A particle in a polyiamond of 20 triangles

·· ·· ▲A ·· ·· ·· ··
▼B ▲C ▼D ▲E ▼F ▲G ▼H
▲I ▼J ▲K ▼L ▲M ▼N ▲O
·· ▲P ▼Q ▲R ·· ·· ··
▲S ▼T ·· ·· ·· ·· ··

These equilateral triangles of side 1 are joined along their common edges. Bound the lowest eigenvalue λ₁ of the continuum −∇² with hard walls. How fast do the bounds converge?

Bounds are rounded outwards (lower ones down, upper ones up), and the tabulated levels μ are rounded down. Gaps and errors come from the printed numbers.

The area is 5√3, so Faber–Krahn gives λ₁ ≥ 2.097. Along the three lattice directions, chord lengths ℓ are at most (4, 4, 3) in E, K and L; (4, 3, 3) in C, D and J; (4, 4, 2) in F. Each chord costs at least π²/ℓ², |∇ψ|² is 2/3 of the three squared derivatives' sum, and no triangle, listed or not, has a smaller Σ1/ℓ² than the first, so λ₁ ≥ (2π²/3)(1/16 + 1/16 + 1/9) ≥ 1.553.

Crouzeix–Raviart functions are linear on each triangle and match only at edge midpoints. Their lowest level μ obeys μu = 16u − 4s, where s sums u over the other edges of an edge's two triangles. By Collatz–Wielandt, the largest s/u for any positive u on the 21 inner edges bounds μ from below:

edge | u | s | s/u ≤
AD | 40 | 64 + 70 = 134 | 3.350
BC | 39 | 64 + 66 = 130 | 3.334
CD | 64 | 40 + 39 + 66 + 70 = 215 | 3.360
CJ | 66 | 39 + 64 + 43 + 76 = 222 | 3.364
DE | 70 | 40 + 64 + 53 + 78 = 235 | 3.358
EF | 53 | 70 + 78 + 30 = 178 | 3.359
EL | 78 | 70 + 53 + 82 + 57 = 262 | 3.359
FG | 30 | 53 + 18 + 29 = 100 | 3.334
GH | 18 | 30 + 29 = 59 | 3.278
GN | 29 | 30 + 18 + 31 + 18 = 97 | 3.345
IJ | 43 | 66 + 76 = 142 | 3.303
JK | 76 | 66 + 43 + 82 + 65 = 256 | 3.369
KL | 82 | 78 + 76 + 65 + 57 = 276 | 3.366
KQ | 65 | 76 + 82 + 32 + 29 = 219 | 3.370
LM | 57 | 78 + 82 + 31 = 191 | 3.351
MN | 31 | 29 + 57 + 18 = 104 | 3.355
NO | 18 | 29 + 31 = 60 | 3.334
PQ | 32 | 65 + 11 + 29 = 105 | 3.282
PT | 11 | 32 + 4 = 36 | 3.273
QR | 29 | 65 + 32 = 97 | 3.345
ST | 4 | 11 | 2.750

So μ ≥ 16 − 4×219/65 = 164/65, from KQ. Liu's bound 1/λ₁ ≤ 1/μ + (0.1893h)² allows for what such functions miss on triangles of side h. With h = 1 it gives λ₁ ≥ 2.313. From above, take a continuous piecewise linear ψ with these values on the lattice with h = 1/2, where dots lie on the wall:

             ·
           ·   ·
 ·   ·   ·   6   ·   ·   ·   ·   ·
   ·   5  13  15  13   9   4   ·
     ·  12  19  20  16   9   ·
   ·   5  13  16  13   9   4   ·
 ·   ·   ·   7   ·   ·   ·   ·   ·
       ·   2   2   ·
     ·   0   ·   ·   ·
   ·   0   ·
 ·   ·   ·

With Σψ² = 2736 and Σψψ′ = 6310 over neighbouring pairs, λ₁ ≤ 32(8208 − 6310)/(8208 + 6310) ≤ 4.184. On finer meshes, the same two methods give:

h | edges | μ | lower | upper | gap/upper | time
1/2 | 102 | 3.2299 | 3.139 | 4.177 | 25% | 7 ms
1/4 | 444 | 3.469759 | 3.4430 | 3.7981 | 9.3% | 10 ms
1/8 | 1848 | 3.55889 | 3.5518 | 3.6808 | 3.5% | 30 ms
1/16 | 7536 | 3.59301 | 3.59120 | 3.64020 | 1.3% | 0.3 s (also bounding λ₂ to λ₅)

Given λ₂ ≥ 6.63 from the last mesh, Lehmann–Goerisch with 2433 quartic functions narrows this to 3.61542 ≤ λ₁ ≤ 3.61566.

Against λ₁ ≈ 3.61554, halving h divides the lower bound's error by 2.76, 2.71 and 2.62 in turn, and the upper bound's by 3.08, 2.80 and 2.65. The widest corners are 300°, where ψ grows as r^(3/5), so the factor should tend to 2^(6/5) = 2.30 rather than 4.